Sums of squares for the gap of a qubit chain with a matrix-product ground state

On an infinite chain with the states |0⟩, |1⟩, Ω has amplitudes ⋯A(s₁)A(s₂)⋯, where
A(0) = [[1,2], [−2,1]]
A(1) = [[1,1], [1,−1]]
In H = Σhᵢ, each h projects 3 adjacent sites on the kernel of their density matrix in Ω. Bound the bulk gap Δ.

All bounds are rounded outwards (lower ones down, upper ones up). The percentage width comes from the printed bounds, as does the percentage after “at least”, which is rounded down.

The entries of A(s₁)A(s₂)A(s₃) give the 3-site states that occur in Ω:
(1,1): −11|000⟩ + |001⟩ + 5|010⟩ + 2|011⟩ − 7|100⟩ + 2|101⟩ + 2|110⟩ + 2|111⟩
(1,2): −2|000⟩ − 7|001⟩ + 5|010⟩ + 4|011⟩ + |100⟩ − 4|101⟩ + 4|110⟩ + 2|111⟩
(2,1): 2|000⟩ − 7|001⟩ + 5|010⟩ − 4|011⟩ + |100⟩ + 4|101⟩ − 4|110⟩ + 2|111⟩
(2,2): −11|000⟩ − |001⟩ − 5|010⟩ + 2|011⟩ + 7|100⟩ + 2|101⟩ + 2|110⟩ − 2|111⟩
They span 4 of 8 dimensions. Products of length 2 span all 2×2 matrices and 3 sites have exactly 4 zero-energy states. So on any longer stretch those differ only by their end indices, and Ω is the infinite chain's only one. The range of h, split into the parts P that it does not mix, is the orthogonal complement, spanned by these orthogonal vectors (squared norms in brackets):
P₁: φ₁ = |011⟩ − |110⟩ (2); φ₂ = 2|000⟩ + 3|011⟩ + 5|101⟩ + 3|110⟩ (47)
P₂: φ₃ = |001⟩ + 2|010⟩ + |100⟩ − 2|111⟩ (10); φ₄ = 7|001⟩ + 4|010⟩ + 7|100⟩ + 11|111⟩ (235)

The transfer map E(X) = ΣA(s)XA(s)ᵀ is [[2,3,3,5], [−1,0,−3,1], [−1,−3,0,1], [5,−3,−3,2]] on X₁₁,X₁₂,X₂₁,X₂₂. From (x − 3)(x − 7)(x² + 6x + 21) = 0 its top eigenvalue is λ = 7, with left eigenvector L = diag(1, 1) and right R = diag(1, 1). The next in modulus is 4.58e^(±0.73πi), so the correlation length is 2.36.

Upper bound. Superpose, with phases zˣ = e^(ikx), the states in which site x has B in place of A, where B(0) = e₁₁ − e₁₂ − e₂₁ − e₂₂, B(1) = 0 in matrix units eᵢⱼ. A term of H feels only the copies with B under it, and each φ contributes:
φ | N = ⟨φ|BAA + zABA + z²AAB⟩ | tr(N†LNR)/‖φ‖²
φ₁ | (2−2z²)e₁₁ + (−2+2z²)e₁₂ + (−2+2z²)e₂₁ + (−2+2z²)e₂₂ | 16 − 16 cos 2k
φ₂ | (8−8z²)e₁₁ + (8−8z²)e₁₂ + (8−8z²)e₂₁ + (−8+8z²)e₂₂ | 512/47 − (512/47) cos 2k
φ₃ | (−4+4z²)e₁₁ + (6−6z²)e₁₂ + (−6+6z²)e₂₁ + (−4+4z²)e₂₂ | 104/5 − (104/5) cos 2k
φ₄ | (12−12z²)e₁₁ + (22−22z²)e₁₂ + (−22+22z²)e₂₁ + (12−12z²)e₂₂ | 2512/235 − (2512/235) cos 2k
The sum 2744/47 − (2744/47) cos 2k, over λ³tr(LR) = 686, is the energy per site: 6/47 at k = 2π/3. Copies 0,1,2,3 sites apart overlap by 2/7, −6/49, −34/343, 330/2401, and the Fourier sum of all overlaps is the squared norm per site, 12/13. So Δ ≤ 13/94. The single mode Σₓe^(ikx)(Oₓ − ⟨O⟩)Ω with O = |0⟩⟨1| and k = 2π/3 gives 0.356. Optimizing B on 1, 2, 3, 4, 5, 6 sites (4, 8, 16, 32, 64, 128 parameters, 0.09 s) gives Δ ≤ 0.097311, 0.097311, 0.097311, 0.097311, 0.097311, 0.097311 at k = 3π/4.

A short certificate, checked exactly, is M = 0.5{h₁,h₂} + 0.5{h₂,h₃} + {h₁,h₃} + 0.23h₁ + 0.45h₂ + 0.24h₃ ≥ 0, with h² = h. The anticommutators have total weight 1 at each distance up to 2, as in H², and farther terms commute and have products ≥ 0. So the translates of M add up to at most H² − 0.08H, and Δ ≥ 0.08.

Lower bounds. Let εₘ be the least nonzero level of m consecutive terms with open ends. Terms more than 2 apart commute, so their products are ≥ 0, and ‖h‖ ≤ 1. Squaring the block and adding its translates, as Knabe did, then gives Δ ≥ (mεₘ − 2²)/(m − 2), which no length below makes positive. More flexibly, a semidefinite program makes Σᵢⱼhᵢhⱼ/(m − |i − j|) − γΣhᵢ/m + Y⊗1 − 1⊗Y ≥ 0 on the block, where Y acts on the excited states of m − 1 terms, within each class of strings that they connect. Over all translates Y cancels and only distant products are missing, so H² ≥ γH and Δ ≥ γ.
m | largest matrix | εₘ ≥ | unknowns in Y | γ | seconds
3 | 16 | 19/94 | 42 | 0.097264 | 0.02
4 | 32 | 0.1574 | 210 | 0.097264 | 0.04
5 | 64 | 0.1447 | 930 | 0.097264 | 0.3
6 | 128 | 0.1420 | 3906 | 0.097264 | 9
7 | 256 | 0.1402 | – | not run | 0.06
8 | 512 | 0.1273 | – | not run | 0.4

What mattered at m = 5. Each version of that inequality is limited by a worst block state (uncertified), whose products at distance 0, 1, … add up to about the best γ, in units of its energy. With Y = 0 it has 19, 31, ≈0, 31, 19% of its energy on successive terms (averaged over degenerate states), whereas Y forces equal shares.
version | % of its energy in the leading parts of h | products by distance | γ
Y = 0 | P₂: 54, P₁: 46 | 1.000, −0.777, −0.229, ≈0, ≈0 | none
no products beyond distance 2 | P₂: 54, P₁: 46 | 1.0000, −0.9119, 0.0091 | 0.097264
full | P₂: 54, P₁: 46 | 1.0000, −0.9119, 0.0091, ≈0, ≈0 | 0.097264
The best trial state puts 46, 54% of its energy in P₁, P₂.

So 0.097264 ≤ Δ ≤ 0.097311, a width of 0.048% of the upper bound. The level ε₈ exceeds Δ by at least 30%. A ring of 14 sites has gap 0.105 (uncertified), but these bounds are for the infinite chain.